Temple and Schur bounds for Mn₃Fe as a square

Sites 1, 3, 4 are Mn³⁺ (s = 2); site 2 is Fe³⁺ (s = 5/2). H = Σ J Sᵢ·Sⱼ over 4 bonds (model values, cm⁻¹):
J = 34 on 2–3
J = 20 on 1–2
J = −4 on 1–4, 3–4
Bound E(S), the lowest energy of total spin S, and find the ground state's spin.

Bounds are rounded outwards (lower ones down, upper ones up), and the terms of Schur's sum are rounded up. Errors and differences come from the printed numbers.

With S(…) summing spins, H is H₀ = 20 S(1,3)·S₂ − 4 S(1,2,3)·S₄ plus V = 14 S₂·S₃ + 4 S₂·S₄. If S(1,3) and S(1,2,3) have spins a and b, H₀ has Kambe's levels ε = −10 a(a+1) + 12 b(b+1) − 2 S(S+1) − 75.5. Piece by piece,
  4 S₂·S(3,4) ≥ −4×(5/2)×(4 + 1) = −50
  10 S₂·S₃ ≥ −10×2×(5/2 + 1) = −70
Pairs in several pieces get their full J: 10 + 4 = 14 on 2–3. So V ≥ −50 − 70 = −120.

By Weyl, a sector's nth level is at least its nth ε − 120; ρ is this bound for n = 2. Its first Kambe state has ⟨H⟩ = η ≥ E, where each bond of V adds J × projection factors × the dot product of the groups it joins. V's squared elements w to other states follow from 6j symbols, and only nonzero ones are listed. Temple gives E ≥ η − Σw/(ρ − η) if η < ρ. The Schur complement gives E ≥ L if L < ρ and Σ w/(ε − 120 − L) ≤ η − L.

S = 7/2, 18 multiplets: (a, b) = (4, 3/2) at ε = −262, (4, 5/2) at −202, (3, 3/2) at −182, (2, 3/2) at −122, …
  η = −262 + 14×(1/2)×(−25/2) + 4×(−1)×3 = −361.5, and ρ = −322.
  To (4, 5/2) at −202: w = 4²×12 = 192
  To (3, 3/2) at −182: w = 14²×135/112 = 236.25
  Temple: E ≥ −361.5 − 428.25/39.5 ≥ −372.35.
  Schur: L = −369.1 works, as 192/47.1 + 236.25/67.1 ≤ 4.077 + 3.521 = 7.598 ≤ 7.6.

S = 5/2, 18 multiplets: (a, b) = (4, 3/2) at ε = −248, (3, 1/2) at −204, (4, 5/2) at −188, (3, 3/2) at −168, …
  η = −248 + 14×(1/2)×(−25/2) + 4×(−1)×(−1/2) = −333.5, and ρ = −324.
  To (4, 5/2) at −188: w = 4²×12 = 192
  To (3, 3/2) at −168: w = 14²×135/112 = 236.25
  Temple: E ≥ −333.5 − 428.25/9.5 ≥ −378.58, worse than Weyl's −368.
  Schur: L = −343.23 works, as 192/35.23 + 236.25/55.23 ≤ 5.45 + 4.278 = 9.728 ≤ 9.73.

S = 3/2, 15 multiplets: (a, b) = (4, 3/2) at ε = −238, (3, 1/2) at −194, (4, 5/2) at −178, (3, 3/2) at −158, …
  η = −238 + 14×(1/2)×(−25/2) + 4×(−1)×(−3) = −313.5, and ρ = −314.
  To (4, 5/2) at −178: w = 4²×7 = 112
  To (3, 3/2) at −158: w = 14²×135/112 = 236.25
  Temple fails, as η ≥ ρ.
  Schur: L = −323.18 works, as 112/25.18 + 236.25/45.18 ≤ 4.448 + 5.23 = 9.678 ≤ 9.68.

S = 1/2, 9 multiplets: (a, b) = (4, 3/2) at ε = −232, (4, 5/2) at −172, (3, 3/2) at −152, (2, 3/2) at −92, …
  η = −232 + 14×(1/2)×(−25/2) + 4×(−1)×(−9/2) = −301.5, and ρ = −292.
  To (4, 5/2) at −172: w = 4²×2 = 32
  To (3, 3/2) at −152: w = 14²×135/112 = 236.25
  Temple: E ≥ −301.5 − 268.25/9.5 ≥ −329.74.
  Schur: L = −309.61 works, as 32/17.61 + 236.25/37.61 ≤ 1.818 + 6.282 = 8.1 ≤ 8.11.

Diagonalization certifies −365.6796 ≤ E(7/2) ≤ −365.6795. Errors from that upper end, relative to η − E ≈ −361.5 + 365.6795 = 4.1795, with Schur and Ritz keeping the lowest Kambe states exactly:
  Weyl: ≥ −382 (390%)
  Temple: ≥ −372.35 (160%)
  1 state: ≥ −369.1 (82%), ≤ −361.5 (100%)
  2 states: ≥ −367.29 (39%), ≤ −363.60 (50%)
  3 states: ≥ −365.83 (3.6%), ≤ −365.45 (5.5%)
  5 states: ≥ −365.698 (0.44%), ≤ −365.645 (0.83%)
  9 states: ≥ −365.6797 (<0.01%), ≤ −365.6792 (<0.01%)
Second-order perturbation theory, −361.5 − 192/60 − 236.25/80 ≈ −367.65, is too low by 47% of η − E.

For other spins Weyl gives E(9/2) ≥ −340 from (4, 5/2), E(11/2) ≥ −278 from (4, 7/2), E(13/2) ≥ −196 from (4, 9/2), and no less for the rest. So S = 7/2 is lowest, by between −343.23 + 365.6795 = 22.4495 and −333.5 + 365.6796 = 32.1796 cm⁻¹.